Bounding H² instead of H: six Majorana fermions with five couplings

The γᵢ are Hermitian, with γᵢγⱼ + γⱼγᵢ = 2δᵢⱼ, and act on 8 states, of both fermion parities. A string is a Hermitian product such as iγ₁γ₂, and squares to 1. Enclose the lowest eigenvalue E₀ of
  (a) H = −γ₁γ₂γ₄γ₆ − γ₁γ₂γ₅γ₆ − γ₁γ₄γ₅γ₆ − γ₂γ₃γ₄γ₅ + γ₂γ₃γ₄γ₆
  (b) H = 2γ₁γ₂γ₄γ₆ + γ₁γ₂γ₅γ₆ − γ₁γ₄γ₅γ₆ + γ₂γ₃γ₄γ₅ − 3γ₂γ₃γ₄γ₆
  (c) H = 2γ₁γ₂γ₄γ₆ + 3γ₁γ₂γ₅γ₆ − 2γ₁γ₄γ₅γ₆ − γ₂γ₃γ₄γ₅ + 2γ₂γ₃γ₄γ₆

Bounds are rounded outwards (lower ones down, upper ones up). Percentages come from the rounded numbers as printed.

(a) A sum Σ aP of mutually anticommuting strings squares to Σ a², so it is at least −√(Σ a²). Splitting the terms into such groups,
  −γ₂γ₃γ₄γ₅ + γ₂γ₃γ₄γ₆ ≥ −√(1 + 1) = −√2
  −γ₁γ₂γ₄γ₆ − γ₁γ₂γ₅γ₆ − γ₁γ₄γ₅γ₆ ≥ −√(1 + 1 + 1) = −√3
and E₀ ≥ −√2 − √3 ≥ −3.1463.

In H², only commuting pairs leave cross terms:
  2(−γ₁γ₂γ₄γ₆)(−γ₂γ₃γ₄γ₅) = 2γ₁γ₃γ₅γ₆
  2(−γ₁γ₂γ₅γ₆)(−γ₂γ₃γ₄γ₅) = −2γ₁γ₃γ₄γ₆
  2(−γ₁γ₂γ₅γ₆)(γ₂γ₃γ₄γ₆) = −2γ₁γ₃γ₄γ₅
  2(−γ₁γ₄γ₅γ₆)(−γ₂γ₃γ₄γ₅) = −2γ₁γ₂γ₃γ₆
  2(−γ₁γ₄γ₅γ₆)(γ₂γ₃γ₄γ₆) = −2γ₁γ₂γ₃γ₅
So H² = 5 + 2γ₁γ₃γ₅γ₆ − 2γ₁γ₃γ₄γ₆ − 2γ₁γ₃γ₄γ₅ − 2γ₁γ₂γ₃γ₆ − 2γ₁γ₂γ₃γ₅.

Grouping again,
  −2γ₁γ₂γ₃γ₅ − 2γ₁γ₃γ₄γ₅ ≤ √(4 + 4) = 2√2
  −2γ₁γ₂γ₃γ₆ − 2γ₁γ₃γ₄γ₆ + 2γ₁γ₃γ₅γ₆ ≤ √(4 + 4 + 4) = 2√3
Thus H² ≤ 5 + 2√2 + 2√3 and E₀ ≥ −3.3605.

Squaring once more helps. B = H² − 5 has B² = 20,
so B ≤ 2√5 and E₀ ≥ −3.0777.

For an upper bound, start from the uniform mixture with γ₂γ₃γ₄γ₅ = γ₁γ₂γ₄γ₆ = 1. With c = cos θ and s = sin θ, U = exp(iθG/2) has U†PU = cP + i·sPG if P anticommutes with G. Apply U in turn for
  G = iγ₄γ₅, c₁ = 21/29, s₁ = 20/29
  G = iγ₂γ₅, c₂ = 21/29, s₂ = −20/29
  G = iγ₅γ₆, c₃ = 4/5, s₃ = −3/5
  G = iγ₁γ₃, c₄ = 40/41, s₄ = −9/41
Only products of the fixed strings have nonzero means in the starting state, so ⟨γ₁γ₂γ₄γ₆⟩ = c₁c₂c₃c₄ + s₃s₄ = 93267/172405, ⟨γ₁γ₂γ₅γ₆⟩ = s₁c₄ = 800/1189, ⟨γ₁γ₄γ₅γ₆⟩ = −c₁s₂c₄ = 16800/34481, ⟨γ₂γ₃γ₄γ₅⟩ = c₃c₄ + c₁c₂s₃s₄ = 146467/172405, ⟨γ₂γ₃γ₄γ₆⟩ = s₃c₄ − c₁c₂c₃s₄ = −85044/172405. This gives ⟨H⟩ = −93267/172405 − 800/1189 − 16800/34481 − 146467/172405 − 85044/172405 ≤ −3.0438.

Hence −3.0777 ≤ E₀ ≤ −3.0438, a gap of 1.1% of the trial energy's depth below the spectrum's mean (at 0). Numerically (uncertified) E₀ ≈ −3.07768, so the upper bound has over 99% of the slack.

(b) Grouping the terms,
  γ₂γ₃γ₄γ₅ − 3γ₂γ₃γ₄γ₆ ≥ −√(1 + 9) = −√10
  2γ₁γ₂γ₄γ₆ + γ₁γ₂γ₅γ₆ − γ₁γ₄γ₅γ₆ ≥ −√(4 + 1 + 1) = −√6
and E₀ ≥ −√6 − √10 ≥ −5.6118.

The cross terms are
  2(2γ₁γ₂γ₄γ₆)(γ₂γ₃γ₄γ₅) = 4γ₁γ₃γ₅γ₆
  2(γ₁γ₂γ₅γ₆)(γ₂γ₃γ₄γ₅) = −2γ₁γ₃γ₄γ₆
  2(γ₁γ₂γ₅γ₆)(−3γ₂γ₃γ₄γ₆) = −6γ₁γ₃γ₄γ₅
  2(−γ₁γ₄γ₅γ₆)(γ₂γ₃γ₄γ₅) = 2γ₁γ₂γ₃γ₆
  2(−γ₁γ₄γ₅γ₆)(−3γ₂γ₃γ₄γ₆) = 6γ₁γ₂γ₃γ₅
So H² = 16 + 4γ₁γ₃γ₅γ₆ − 2γ₁γ₃γ₄γ₆ − 6γ₁γ₃γ₄γ₅ + 2γ₁γ₂γ₃γ₆ + 6γ₁γ₂γ₃γ₅.

Grouping again,
  6γ₁γ₂γ₃γ₅ − 6γ₁γ₃γ₄γ₅ + 4γ₁γ₃γ₅γ₆ ≤ √(36 + 36 + 16) = 2√22
  2γ₁γ₂γ₃γ₆ − 2γ₁γ₃γ₄γ₆ ≤ √(4 + 4) = 2√2
Thus H² ≤ 16 + 2√2 + 2√22 and E₀ ≥ −5.3113.

Squaring once more helps. B = H² − 16 has B² = 96,
so B ≤ 4√6 and E₀ ≥ −5.0792.

For an upper bound, start from the uniform mixture with γ₂γ₃γ₄γ₆ = 1, γ₁γ₂γ₅γ₆ = −1. Apply U in turn for
  G = iγ₄γ₅, c₁ = 15/17, s₁ = −8/17
  G = iγ₂γ₄, c₂ = 21/29, s₂ = −20/29
  G = iγ₅γ₆, c₃ = 40/41, s₃ = 9/41
Then ⟨γ₁γ₂γ₄γ₆⟩ = s₁c₃ = −320/697, ⟨γ₁γ₂γ₅γ₆⟩ = −c₁c₂ = −315/493, ⟨γ₁γ₄γ₅γ₆⟩ = −c₁s₂ = 300/493, ⟨γ₂γ₃γ₄γ₅⟩ = −c₁s₃ = −135/697, ⟨γ₂γ₃γ₄γ₆⟩ = c₁c₃ = 600/697. This gives ⟨H⟩ = 2·(−320/697) − 315/493 − 300/493 − 135/697 − 3·(600/697) ≤ −4.9418.

Hence −5.0792 ≤ E₀ ≤ −4.9418, a gap of 2.8% of the trial energy's depth below the spectrum's mean (at 0). Numerically E₀ ≈ −5.07917, so the upper bound has over 99% of the slack.

(c) Grouping the terms,
  −γ₂γ₃γ₄γ₅ + 2γ₂γ₃γ₄γ₆ ≥ −√(1 + 4) = −√5
  2γ₁γ₂γ₄γ₆ + 3γ₁γ₂γ₅γ₆ − 2γ₁γ₄γ₅γ₆ ≥ −√(4 + 9 + 4) = −√17
and E₀ ≥ −√5 − √17 ≥ −6.3592.

The cross terms are
  2(2γ₁γ₂γ₄γ₆)(−γ₂γ₃γ₄γ₅) = −4γ₁γ₃γ₅γ₆
  2(3γ₁γ₂γ₅γ₆)(−γ₂γ₃γ₄γ₅) = 6γ₁γ₃γ₄γ₆
  2(3γ₁γ₂γ₅γ₆)(2γ₂γ₃γ₄γ₆) = 12γ₁γ₃γ₄γ₅
  2(−2γ₁γ₄γ₅γ₆)(−γ₂γ₃γ₄γ₅) = −4γ₁γ₂γ₃γ₆
  2(−2γ₁γ₄γ₅γ₆)(2γ₂γ₃γ₄γ₆) = −8γ₁γ₂γ₃γ₅
So H² = 22 − 4γ₁γ₃γ₅γ₆ + 6γ₁γ₃γ₄γ₆ + 12γ₁γ₃γ₄γ₅ − 4γ₁γ₂γ₃γ₆ − 8γ₁γ₂γ₃γ₅.

Grouping again,
  −8γ₁γ₂γ₃γ₅ + 12γ₁γ₃γ₄γ₅ − 4γ₁γ₃γ₅γ₆ ≤ √(64 + 144 + 16) = 4√14
  −4γ₁γ₂γ₃γ₆ + 6γ₁γ₃γ₄γ₆ ≤ √(16 + 36) = 2√13
Thus H² ≤ 22 + 2√13 + 4√14 and E₀ ≥ −6.6467.

Squaring once more helps. B = H² − 22 has B² = 276,
so B ≤ 2√69 and E₀ ≥ −6.214.

For an upper bound, start from the uniform mixture with γ₂γ₃γ₄γ₆ = γ₁γ₂γ₅γ₆ = −1. Apply U in turn for
  G = iγ₂γ₄, c₁ = 4/5, s₁ = −3/5
  G = iγ₁γ₃, c₂ = 12/13, s₂ = 5/13
  G = iγ₅γ₆, c₃ = 12/13, s₃ = 5/13
Then ⟨γ₁γ₂γ₄γ₆⟩ = −s₂c₃ = −60/169, ⟨γ₁γ₂γ₅γ₆⟩ = −c₁c₂ = −48/65, ⟨γ₁γ₄γ₅γ₆⟩ = −s₁c₂ = 36/65, ⟨γ₂γ₃γ₄γ₅⟩ = c₂s₃ = 60/169, ⟨γ₂γ₃γ₄γ₆⟩ = −c₂c₃ = −144/169. This gives ⟨H⟩ = 2·(−60/169) + 3·(−48/65) − 2·(36/65) − 60/169 + 2·(−144/169) = −396/65 ≤ −6.0923.

Hence −6.214 ≤ E₀ ≤ −6.0923, a gap of 2.0% of the trial energy's depth below the spectrum's mean (at 0). Numerically E₀ ≈ −6.21396, so the upper bound has over 99% of the slack.